Blume–Capel model on the hcp lattice, with J₁, J₁′, J₂, J₃, J₄′ and D

The infinite hcp lattice consists of the integer points (x, y, z) with x − y ≡ 0 mod 3 for even z and x − y ≡ 1 mod 3 for odd z, with metric R² = x² + xy + y² + 2z². Each site has a spin S = 0 or ±1, and H = Σ J SᵢSⱼ + Σ D Sᵢ², counting each pair once, with couplings labelled by symmetry class.

class | R² | example | pairs per site
1 | 3 | (0,0,0) to (1,1,0), Δz = 0 | 3
1′ | 3 | (0,0,0) to (1,0,1), Δz = ±1 | 3
2 | 6 | (0,0,0) to (0,2,1) | 3
3 | 8 | (0,0,0) to (0,0,2) | 1
4′ | 9 | (0,0,0) to (3,0,0), Δz = 0 | 3

Bound the ground-state energy per site, E₀, for (J₁, J₁′, J₂, J₃, J₄′, D) = (3, −2, 3, 3, −3, 1), (4, −3, 1, 2, −1, 9), (5, 1, −2, −5, −5, 3) and (8, 6, 2, 2, 1, 1).

With spatial averages Q = ⟨S²⟩ and C = ⟨SᵢSⱼ⟩, the energy per site is E = 3J₁C₁ + 3J₁′C₁′ + 3J₂C₂ + J₃C₃ + 3J₄′C₄′ + DQ. An inequality that holds in every state of a small cluster can be averaged over all the cluster's symmetry images. That makes it a linear constraint on these moments in any configuration, periodic or not. Below, a, b, c, … are the values on a cluster's sites, in order, and brackets give the classes of their pairs. Each step adds a constraint that the last optimum violates, and minimizes E again. The steps were picked from a wider search, with the final certificate known.

For (3, −2, 3, 3, −3, 1), E = Q + 9C₁ − 6C₁′ + 9C₂ + 3C₃ − 9C₄′. Term by term, E ≥ −36 at the moments (Q, C₁, C₁′, C₂, C₃, C₄′) = (0, −1, 1, −1, −1, 1).
On the pair a (0,0,0), b (1,0,1) [in class 1′], the integer N = a−b has ⟨N⟩ = 0 and ⟨N²⟩ = 2Q − 2C₁′, so N(N−1) ≥ 0 gives L₁ = Q − C₁′ ≥ 0. It was −1 at the last optimum; now linear programming gives E ≥ −35 at (1, −1, 1, −1, −1, 1).
On the right triangle a (0,0,0), b (3,0,0), c (1,0,1) [ac in class 1′; bc in 2; ab in 4′], (b+c−2a)(b+c−2a−1) ≥ 0 gives L₂ = 3Q − 2C₁′ + C₂ − 2C₄′ ≥ 0. It was −2; now E ≥ −29 at (1, −1, 0, −1, −1, 1).
On the sites of L₂, (2b+c−3a)(2b+c−3a−1) ≥ 0 gives L₃ = 7Q − 3C₁′ + 2C₂ − 6C₄′ ≥ 0. It was −1; now E ≥ −28 at (1, −1, 1/3, −1, −1, 2/3).
On (0,0,0), (1,1,0), (−1,2,0) [all pairs in class 1], ab + ac + bc ≥ −1 in all 3³ states, so L₄ = 1 + 3C₁ ≥ 0. It was −2; now E ≥ −22 at (1, −1/3, 1/3, −1, −1, 2/3).
On the sites of L₂, −ab − ac + bc ≥ −1 in all 3³ states, so L₅ = 1 − C₁′ + C₂ − C₄′ ≥ 0. It was −1; now E ≥ −121/7 at (5/7, −1/3, −1, −1, −1, 1).
On (0,0,0), (1,0,1), (0,0,2) [ab, bc in 1′; ac in 3], a² + c² + ab + 2ac + bc ≥ 0 in all 3³ states, so L₆ = Q + C₁′ + C₃ ≥ 0. It was −9/7; now E ≥ −14 at (1, −1/3, 0, −1, −1, 0).
The certificate is E + 14 = 3L₄ + 9L₅ + 3L₆ + 2(1 − Q), in which no term is negative. From above, a search of periodic cells suggests S = −1 where 4x + 3z ≡ 0, 1, 3, 5, 8, 10 mod 12; otherwise S = +1 (12-site cell). Per cell SᵢSⱼ sums to −12 over 36, 0 over 36, 0 over 36, −12 over 12 and 36 over 36 pairs, and the moments are (1, −1/3, 0, 0, −1, 1), so E₀ = −14.
Relative to the ordering energy (a uniformly random configuration’s energy minus this one’s), 2/3 + 14 = 44/3, the gap went 150%, 143%, 102%, 95%, 55%, 22%, 0, and dropping one constraint reopens it to 41% (L₄), 55% (L₅) or 22% (L₆). The simpler choice of S = −1 where 2x − z ≡ 0, 2, 5 mod 6; otherwise S = +1 (6-site cell) has moments (1, −1/3, −1/9, −1/9, −1/3, 1), so the certificate's nonzero term is L₆ = 5/9, and it lies 3·(5/9) = 5/3 above the lower bound.

For (4, −3, 1, 2, −1, 9), E = 9Q + 12C₁ − 9C₁′ + 3C₂ + 2C₃ − 3C₄′. With L₁ to L₆, E ≥ −15/2 at (1/2, −1/3, 1/2, −1, −1, −1/2).
On (0,0,0), (1,1,0), (1,0,1) [ab in 1; ac, bc in 1′], (a+b−2c)(a+b−2c−1) ≥ 0 gives L₇ = 3Q + C₁ − 4C₁′ ≥ 0. It was −5/6; now E ≥ −6 at (1/3, −1/3, 1/6, −1, −1/2, −1/6).
On the sites of L₆, a² + c² − ab + 2ac − bc ≥ 0 in all 3³ states, so L₈ = Q − C₁′ + C₃ ≥ 0. It was −1/3; now E ≥ −16/3 at (1/3, −1/3, 1/6, −1, −1/6, −1/6).
On a (1,0,−1), b (0,0,0), c (3,0,0), d (1,0,1), add these lines, whose means follow the arrows:
  4b² + 2c² + a² + d² → 8Q
  −4(ab + bd) → −8C₁′
  3(ac + cd) → 6C₂
  2ad → 2C₃
  −6bc → −6C₄′
Over 3⁴ states the least sum is 0, so L₉ = 4Q − 4C₁′ + 3C₂ + C₃ − 3C₄′ ≥ 0. It was −2; now E ≥ −32/9 at (1/9, −1/3, 0, −1, −1/9, −8/9).
On the regular tetrahedron a (2,−1,0), b (0,0,0), c (1,1,0), d (1,0,1) [ab, ac, bc in 1; ad, bd, cd in 1′], a² + b² + c² + 2ab + 2ac − ad + 2bc − bd − cd ≥ 0 in all 3⁴ states, so L₁₀ = Q + 2C₁ − C₁′ ≥ 0. It was −5/9; now E ≥ −4/3 at (2/3, −1/3, 0, −1, −2/3, −1/3).
The certificate is E + 4/3 = (4/3)L₄ + L₈ + L₉ + 4L₁₀. Take S = −1 where 4x + 3z ≡ 0, 1, 2, 3 mod 12; S = +1 for 6, 7, 8, 9; otherwise S = 0 (12-site cell). Per cell SᵢSⱼ sums to −12 over 36, 0 over 36, 0 over 36, −8 over 12 and 24 over 36 pairs, and the moments are (2/3, −1/3, 0, 0, −2/3, 2/3), so E₀ = −4/3.
Relative to the ordering energy, 6 + 4/3 = 22/3, the gap went 84%, 64%, 55%, 30%, 0, and dropping one constraint reopens it to 9.1% (L₄), 4.5% (L₈), 18% (L₉) or 30% (L₁₀). The simpler choice of S = −1 where 2x − z ≡ 0, 1 mod 6; S = +1 for 3, 4; otherwise S = 0 (6-site cell) has moments (2/3, −1/3, 0, 0, −1/3, 2/3), so the certificate's nonzero terms are L₈ = 1/3 and L₉ = 1/3, and it lies 1/3 + 1/3 = 2/3 above the lower bound.

For (5, 1, −2, −5, −5, 3), E = 3Q + 15C₁ + 3C₁′ − 6C₂ − 5C₃ − 15C₄′. With L₁ to L₁₀, E ≥ −235/7 at (1/7, −1/3, −1, 1, 1, 1).
On (0,0,0), (0,0,2) [in class 3], (a−b)(a−b−1) ≥ 0 gives L₁₁ = Q − C₃ ≥ 0. It was −6/7; now E ≥ −31 at (1, −1/3, −1, 1, 1, 1).
On the sites of L₂, (2a−3b+c)(2a−3b+c−1) ≥ 0 gives L₁₂ = 7Q + 2C₁′ − 3C₂ − 6C₄′ ≥ 0. It was −4; now E ≥ −73/3 at (1, −1/3, 1/3, 5/9, 1, 1).
On the sites of L₂, −ab + ac − bc ≥ −1 in all 3³ states, so L₁₃ = 1 + C₁′ − C₂ − C₄′ ≥ 0. It was −2/9; now E ≥ −23 at (1, −1/3, 1/3, 1/3, 1, 1).
On a (0,0,0), b (1,1,0), c (−1,2,0), d (1,0,1), e (0,2,1) [ab, ac, bc, de in 1; ad, bd, be, ce in 1′; ae, cd in 2], N = a+2b+c−2d−2e has ⟨N⟩ = 0 and ⟨N²⟩ = 14Q + 18C₁ − 24C₁′ − 8C₂, so N(N−1) ≥ 0 gives L₁₄ = 7Q + 9C₁ − 12C₁′ − 4C₂ ≥ 0. It was −4/3; now E ≥ −91/4 at (1, −1/3, 1/4, 1/4, 1, 1).
On a (0,0,0), b (1,1,0), c (−1,2,0), d (1,0,1), e (0,2,1), add:
  a² + c² + d² + e² → 4Q
  2(ac + de) + ab + bc → 6C₁
  −(bd + be) − 2(ad + ce) → −6C₁′
  −2(ae + cd) → −4C₂
Over 3⁵ states the least sum is 0, so L₁₅ = 2Q + 3C₁ − 3C₁′ − 2C₂ ≥ 0. It was −1/4; now E ≥ −113/5 at (1, −1/3, 1/5, 1/5, 1, 1).
On the regular octahedron a (0,0,0), b (1,1,0), c (−1,2,0), d (1,0,1), e (−1,1,1), f (0,2,1) [ab, ac, bc, de, df, ef in 1; ad, ae, bd, bf, ce, cf in 1′; af, be, cd in 2], N = d+e+f−a−b−c has ⟨N⟩ = 0 and ⟨N²⟩ = 6Q + 12C₁ − 12C₁′ − 6C₂, so N(N−1) ≥ 0 gives L₁₆ = Q + 2C₁ − 2C₁′ − C₂ ≥ 0. It was −4/15; now E ≥ −67/3 at (1, −1/3, 1/9, 1/9, 1, 1).
The certificate is E + 67/3 = (13/3)L₄ + 2L₁₁ + 5L₁₃ + L₁₆ + 3(1 − C₃) + 10(1 − C₄′). Take S = −1 where x ≡ 0 mod 3; otherwise S = +1 (6-site cell). Per cell SᵢSⱼ sums to −6 over 18, 2 over 18, 2 over 18, 6 over 6 and 18 over 18 pairs, which matches the optimum, so E₀ = −67/3.
Relative to the ordering energy, 2 + 67/3 = 73/3, the gap went 46%, 36%, 8.2%, 2.7%, 1.7%, 1.1%, 0, and dropping one constraint reopens it to 27% (L₄), 1.1% (L₁₁), 6.8% (L₁₃) or 1.1% (L₁₆). For general couplings the multipliers are (3J₁ + 2J₁′ + 2J₂)/3 on L₄, J₁′ + J₂ + D on L₁₁, J₁′ − 2J₂ on L₁₃, −J₁′ − J₂ on L₁₆, −J₁′ − J₂ − J₃ − D on (1 − C₃) and 2J₂ − J₁′ − 3J₄′ on (1 − C₄′). Varying J₄′ alone, the proof holds for J₄′ ≤ −5/3. Above −5/3 the structure is beaten by S = −1 where x + y ≡ 0 mod 2; otherwise S = +1 (4-site cell), with moments (1, −1/3, −1/3, 1, 1, −1/3).

For (8, 6, 2, 2, 1, 1), E = Q + 24C₁ + 18C₁′ + 6C₂ + 2C₃ + 3C₄′. With L₁ to L₁₆, E ≥ −34 at (1, −1/3, −1, −1, 0, −1).
On a (2,−1,0), b (0,0,0), c (3,0,0), d (1,1,0), e (1,0,1), add:
  ab + ac + ad + bd + cd → 5C₁
  ae + be + de → 3C₁′
  ce → C₂
  bc → C₄′
Over 3⁵ states the least sum is −2, so L₁₇ = 2 + 5C₁ + 3C₁′ + C₂ + C₄′ ≥ 0. It was −14/3; now E ≥ −76/5 at (1, 1/5, −1, −1, 0, 1).
On a (0,0,0), b (1,0,1), c (−1,1,1), d (0,2,1), e (0,0,2), add:
  bc + bd + cd → 3C₁
  ab + ac + be + ce → 4C₁′
  ad + de → 2C₂
  ae → C₃
Over 3⁵ states the least sum is −2, so L₁₈ = 2 + 3C₁ + 4C₁′ + 2C₂ + C₃ ≥ 0. It was −17/5; now E ≥ −188/17 at (28/51, −1/3, −1/3, 14/51, −11/51, 20/51).
On the triangular bipyramid a (1,0,−1), b (2,−1,0), c (0,0,0), d (1,1,0), e (1,0,1), add:
  bc + bd + cd → 3C₁
  ab + ac + ad + be + ce + de → 6C₁′
  ae → C₃
Over 3⁵ states the least sum is −2, so L₁₉ = 2 + 3C₁ + 6C₁′ + C₃ ≥ 0. It was −62/51; now E ≥ −95/9 at (4/9, −1/3, −2/9, −2/9, 1/3, 5/9).
On a (1,0,−1), b (2,−1,0), c (0,0,0), d (3,0,0), e (1,1,0), f (1,0,1), add:
  2(b² + d² + e²) → 6Q
  4(bd + be + de) + 2(bc + ce) → 16C₁
  2(ab + ae + bf + ef) + ac + cf → 10C₁′
  2(ad + df) → 4C₂
  af → C₃
  2cd → 2C₄′
Over 3⁶ states the least sum is −1, so L₂₀ = 1 + 6Q + 16C₁ + 10C₁′ + 4C₂ + C₃ + 2C₄′ ≥ 0. It was −10/3; now E ≥ −10 at (1, −1/3, −1/3, −1/3, 1, 1).
The certificate is E + 10 = L₁₇ + (1/2)L₁₈ + (1/2)L₁₉ + L₂₀ + 5(1 − Q). Take S = −1 where 2x + 2y + z ≡ 0, 3 mod 4; otherwise S = +1 (4-site cell). Per cell SᵢSⱼ sums to −4 over 12, 0 over 12, 0 over 12, −4 over 4 and −4 over 12 pairs, and the moments are (1, −1/3, 0, 0, −1, −1/3), so E₀ = −10.
Relative to the ordering energy, 2/3 + 10 = 32/3, the gap went 225%, 49%, 9.9%, 5.2%, 0, and dropping one constraint reopens it to 6.3% (L₁₇), 6.7% (L₁₈), 7.8% (L₁₉) or 5.2% (L₂₀). The simpler choice of S = 0 everywhere has moments (0, 0, 0, 0, 0, 0), so the certificate's nonzero terms are L₁₇ = 2, L₁₈ = 2, L₁₉ = 2, L₂₀ = 1 and 1 − Q = 1, and it lies 2 + (1/2)·2 + (1/2)·2 + 1 + 5·1 = 10 above the lower bound.

The searches whose results were kept took 0.9 s.